The ³G terms of g¹² with Coulomb repulsion on a sphere: a test of Hund's first rule by pair counting

Twelve electrons occupy the 18 states of one l = 4 shell, without spin–orbit coupling. With n_λ the number of pairs of orbital angular momentum λ,
H = 100 n₀ + 17 n₁ + 20 n₂ − 7 n₃ − n₄ − 17 n₅ − 6 n₆ − 18 n₇ + 20 n₈,
scaled and rounded from Coulomb repulsion on a sphere's surface, less its monopole part. Bound E, the lowest of the 21 ³G terms, and compare it with the term that Hund's rules pick.

Bounds are rounded outwards (lower ones down, upper ones up), the certificate's collected terms down, and the distance to Hund's term up. Gaps and percentages come from the printed numbers.

Hund's term ⁷M occurs once and contains the determinant with m = 4, …, −4 up and m = 4, 3, 2 down. That has n₀ = 1/3, n₁ = 4, n₂ = 5/3, n₃ = 28/3, n₄ = 3, n₅ = 599/39, n₆ = 13/3, n₇ = 290/13 and n₈ = 17/3, so E(⁷M) ≈ −508.97.

Minimizing ⟨H⟩ over mean n_λ ≥ 0, under conditions that every state obeys, bounds E from below. Of the 66 pairs, spin 1 makes Y = n₁ + n₃ + n₅ + n₇ = S(S + 1)/2 + 3·12·10/8 = 46 triplets. L = 4 fixes X = 2 n₁ + 6 n₂ + 12 n₃ + 20 n₄ + 30 n₅ + 42 n₆ + 56 n₇ + 72 n₈ at 20 + 12·10·20 = 2420. So E ≥ −909.7, at n₅ = 498/13, n₆ = 20 and n₇ = 100/13. The squares of the charge and spin multipoles of rank k ≤ 8 can't be negative: G_k = 12 + 2 Σ R_k n_λ ≥ 0 and G′_k = 36 + 2 (Σ_(λ odd) − 3 Σ_(λ even)) R_k n_λ ≥ 0, with the 6j symbol R_k = 9(−1)^λ{4 4 λ; 4 4 k}. The six holes form pairs too. In a channel of w = 2λ + 1 (singlet) or 3(2λ + 1) (triplet) states, reordering the operators counts h_λ = n_λ + w(1 − 2·12/18) ≥ 0 of them, so n₀ ≥ 1/3, n₁ ≥ 3, n₂ ≥ 5/3, n₃ ≥ 7, n₄ ≥ 3, n₅ ≥ 11, n₆ ≥ 13/3, n₇ ≥ 15 and n₈ ≥ 17/3. With v particles unpaired (the seniority), the quasi-spin Casimir gives n₀ = (12 − v)(8 − v)/36. The levels divide into 5 with v = 4 and 16 with v = 6, so n₀ ≤ 8/9.

Each step imposes the violated condition that raises the bound most. Only the closest runners-up are named, and bounds come from the unrounded minima.
1. G₂ = 12 + (1540 n₀ + 1309 n₁ + 883 n₂ + 334 n₃ − 230 n₄ − 665 n₅ − 791 n₆ − 392 n₇ + 784 n₈)/770 is −45.5 there. Imposing G₂ ≥ 0 gives E ≥ −632.4, at n₃ ≈ 15.30, n₄ ≈ 17.75, n₇ ≈ 30.70 and n₈ ≈ 2.25. In its place, n₈ ≥ 17/3 would give −755.9, G′₆ (which was −22) would give −807.3 and n₁ ≥ 3 would give −811.0.
2. G₄ = 12 + (2002 n₀ + 1001 n₁ − 299 n₂ − 949 n₃ − 467 n₄ + 581 n₅ + 721 n₆ − 784 n₇ + 196 n₈)/1001 is −34.4 there. Imposing G₄ ≥ 0 gives E ≥ −507.1, at n₁ ≈ 7.10, n₃ = 368/25, n₆ ≈ 18.83, n₇ = 677/28 and n₈ ≈ 1.17. In its place, n₅ ≥ 11 would give −552.7, n₈ ≥ 17/3 would give −566.4 and G′₇ (which was −22) would give −578.3.
3. Imposing n₀ ≥ 1/3 gives E ≥ −486.5, at n₀ = 1/3, n₁ ≈ 6.81, n₃ = 806/55, n₆ ≈ 18.65, n₇ ≈ 24.53 and n₈ ≈ 1.02. In its place, n₅ ≥ 11 would give −494.1.
4. Imposing n₅ ≥ 11 gives E ≥ −473.5, at n₀ = 1/3, n₁ = 41/60, n₃ ≈ 19.85, n₅ = 11, n₆ = 751/60, n₇ ≈ 14.46 and n₈ = 143/20. In its place, n₈ ≥ 17/3 would give −476.7.
5. Imposing n₂ ≥ 5/3 gives E ≥ −470.8, at n₀ = 1/3, n₁ ≈ 1.09, n₂ = 5/3, n₃ ≈ 17.28, n₅ = 11, n₆ ≈ 11.88, n₇ ≈ 16.62 and n₈ ≈ 6.12. In its place, n₁ ≥ 3 would give −472.4.
6. Imposing n₁ ≥ 3 gives E ≥ −470.0, at n₀ = 1/3, n₁ = 3, n₂ = 5/3, n₃ ≈ 12.13, n₄ ≈ 4.08, n₅ = 11, n₆ ≈ 8.94, n₇ ≈ 19.87 and n₈ ≈ 4.98. In its place, G′₄ (which was −16) would give −470.0.
7. Imposing n₈ ≥ 17/3 gives E ≥ −465.6, at n₀ = 1/3, n₁ = 3, n₂ = 5/3, n₃ ≈ 8.99, n₄ ≈ 7.70, n₅ ≈ 14.04, n₆ ≈ 4.63, n₇ ≈ 19.97 and n₈ = 17/3.
Now all 25 hold. For a certificate, subtract the conditions with rounded multipliers, collect terms, and give all 66 pairs the lowest coefficient:
H ≥ H − 10.78 G₂ − 2.963 G₄ − 68.31 h₀ − 4.498 h₂ − 4.276 h₁ − 6.404 h₈ + 12.71 (Y − 46) + 0.03008 (X − 2420)
≥ −742.986 + 4.204 n₀ + 4.205 n₁ + 4.205 n₂ + 4.204 n₃ + 4.203 n₄ + 4.202 n₅ + 4.203 n₆ + 4.203 n₇ + 4.205 n₈
≥ −742.986 + 66·4.202 ≥ −465.7. The unrounded certificate, which isn't printed, proves the stronger −465.6.

The best ³G vector in 255 determinants, with n_λ ≈ 0.39, 3.83, 2.26, 8.94, 4.86, 14.05, 6.68, 19.18, 5.80, gives E ≤ −426.4. Its excess of 39.3 over −465.7 comes from the certificate's terms (multiplier times value in the unrounded state), led by 10.78·1.45 for G₂ (40%), 2.963·4.26 for G₄ (32%), 68.31·0.0545 for h₀ (9%), 4.276·0.829 for h₁ (9%) and 4.498·0.596 for h₂ (7%). The linear program (5 ms) leaves a gap of 47% of 82.6, that vector's distance to ⁷M. For O cubic in the fermion operators, O†O + OO† ≥ 0 has no three-body part. These T1 and T2 conditions (0.1 s) raise the bound to −446.6 (gap 24%).
So 62.3 ≤ E − E(⁷M) ≤ 82.6, with the lower bound from the run with T1 and T2, whose own certificate isn't printed. The ³G terms obey Hund's first rule, as is proved from step 2 on.

Lower and upper bounds on the lowest term of each of these types, measured from ⁷M:
term | how many | linear program | + T1, T2 | at most
³S | 1 | 45.1 | 67.6 | 115.2
³P | 13 | 44.9 | 66.6 | 80.7
³D | 13 | 44.4 | 65.2 | 81.5
³F | 23 | 43.7 | 63.7 | 80.9
³G | 21 | 43.3 | 62.3 | 82.6
³H | 28 | 43.0 | 61.1 | 77.9
³I | 23 | 42.6 | 59.8 | 83.8
³K | 26 | 42.2 | 58.6 | 80.5
³L | 20 | 41.7 | 58.2 | 81.0